Relaxation of a shock in a biased exclusion process with up to 2 particles a site

A particle hops from a site with a to a neighbour with b at rate u(a)v(b) times 3/4 to the right and 1/4 to the left, where u(1…2) = 2, 3 and v(0…1) = 1, 4. Detailed balance makes minus the generator similar to a symmetric H = Σhᵢ on the infinite chain. Bound Δ, the infimum of its positive spectrum over finite changes to the empty chain, the full chain and the kink that is empty on the left and full on the right.

All bounds are rounded outwards (lower ones down, upper ones up). The percentage width comes from the printed bounds, as does the percentage after “more than”, which is rounded up.

By occupations, minus the generator has these nonzero blocks on one bond:
01 10: [[1,−1], [−3,3]]/2, eigenvalues 0, 2
02 11 20: [[3,−3,0], [−24,32,−8], [0,−9,9]]/4, characteristic polynomial x(16x² − 176x + 267), eigenvalues 0, (22 − √217)/4, (22 + √217)/4
12 21: [[3,−3], [−9,9]], eigenvalues 0, 12
The largest eigenvalue of any block is at most 12. The slowest blocks on two bonds are
001 010 100: [[1,−1,0], [−3,4,−1], [0,−3,3]]/2, characteristic polynomial x(4x² − 16x + 13), eigenvalues 0, (4 − √3)/2, (4 + √3)/2
002 011 020 101 110 200: [[3,−3,0,0,0,0], [−24,34,−8,−2,0,0], [0,−9,12,0,−3,0], [0,−6,0,8,−2,0], [0,0,−24,−6,38,−8], [0,0,0,0,−9,9]]/4, characteristic polynomial x(64x⁵ − 1664x⁴ + 14588x³ − 50740x² + 74427x − 38025), eigenvalues 0, 1.17, 2.00, 2.46, 9.40, …
012 021 102 111 120 201 210: [[14,−12,−2,0,0,0,0], [−36,39,0,−3,0,0,0], [−6,0,9,−3,0,0,0], [0,−24,−24,64,−8,−8,0], [0,0,0,−9,21,0,−12], [0,0,0,−9,0,11,−2], [0,0,0,0,−36,−6,42]]/4, eigenvalues 0, 1.37, 2.42, 2.90, 11.9, …
022 112 121 202 211 220: [[3,−3,0,0,0,0], [−24,44,−12,−8,0,0], [0,−36,48,0,−12,0], [0,−9,0,12,−3,0], [0,0,−36,−24,68,−8], [0,0,0,0,−9,9]]/4, eigenvalues 0, 1.54, 2.35, 6.50, 14.0, …

Upper bounds. A lone particle or hole has the band w(1 − (√3/2)cos k), with w = 2 or 12, so Δ ≤ 0.267950. A kink's sector has exactly one zero mode, so by min–max the second level of any truncation is at least Δ. The configurations …00122…, …001022…, …002122…, …0010022…, …0011122…, …0022122… give [[14,−2,−12,0,0,0], [−6,11,0,−2,−3,0], [−36,0,51,0,−3,−12], [0,−6,0,11,0,0], [0,−24,−24,0,78,0], [0,0,−36,0,0,51]]/4, whose lowest level is about 0.300 and whose second is at most 2.02. A droplet, a few particles in the empty chain or holes in the full one, has no zero mode, so its first level counts. It is taken up to translation, at k = 0. Keeping more and more configurations:
sector of | configurations kept | Δ ≤ | seconds, including any abandoned larger truncations
…0022… | 5, 19, 147 | 3.17, 1.49, 0.596 | 0.7
…00122… | 6, 22, 164 | 2.02, 1.07, 0.532 | 0.7
…00200… | 3, 5, 9, 15, 31 | 0.817, 0.702, 0.627, 0.584, 0.551 | 0.04
…002100… | 8, 19, 53, 134, 526 | 1.25, 1.000, 0.911, 0.882, 0.847 | 1
…22022… | 3, 5, 9, 15, 31 | 1.67, 1.50, 1.46, 1.46, 1.46 | 0.04
…220122… | 8, 19, 53, 134, 526 | 2.28, 1.94, 1.87, 1.87, 1.87 | 1

Lower bounds. Let εₘ be the least nonzero level of m consecutive terms with open ends. Terms more than 1 apart commute, so their products are ≥ 0, and ‖h‖ ≤ 12. Squaring the block and adding its translates, as Knabe did, then gives Δ ≥ (mεₘ − 12)/(m − 1), which no length below makes positive. More flexibly, a semidefinite program makes Σᵢⱼhᵢhⱼ/(m − |i − j|) − γΣhᵢ/m + Y⊗1 − 1⊗Y ≥ 0 on the block, where Y acts on the excited states of m − 1 terms, within each class of strings that they connect. Over all translates Y cancels and only distant products are missing, so H² ≥ γH and Δ ≥ γ.
m | largest matrix | εₘ ≥ | particles in it | unknowns in Y | γ | seconds
2 | 7 | 1.133 | 1 | 5 | fails (≈ −0.12) | 0.02
3 | 19 | 0.7752 | 1 | 57 | 0.267949 | 0.07
4 | 51 | 0.5987 | 1 | – | not run | 0.02
5 | 141 | 0.4999 | 1 | – | not run | 0.05
6 | 393 | 0.4394 | 1 | – | not run | 0.4

What mattered at m = 3. Each version of that inequality is limited by a worst block state (uncertified), whose products at distance 0, 1, … add up to about the best γ, in units of its energy. With Y = 0 it has 33, 48, 19% of its energy on successive terms, whereas Y forces equal shares.
version | % of its energy in the leading parts of h, by particles n on the bond | products by distance | γ
Y = 0 | n = 2: 65, n = 3: 35 | 6.080, −6.735, 0.0003 | none
no products beyond distance 1 | n = 2: 81, n = 3: 18, n = 1: 1 | 3.992, −3.853 | 0.139
full | n = 1: 100 | 2.000, −1.732, ≈0 | 0.267949

So 0.267949 ≤ Δ ≤ 0.267950, a width of under 0.001% of the upper bound. No kink or droplet has a positive level more than 0.00038% below the lower of the lone particle's and hole's bands.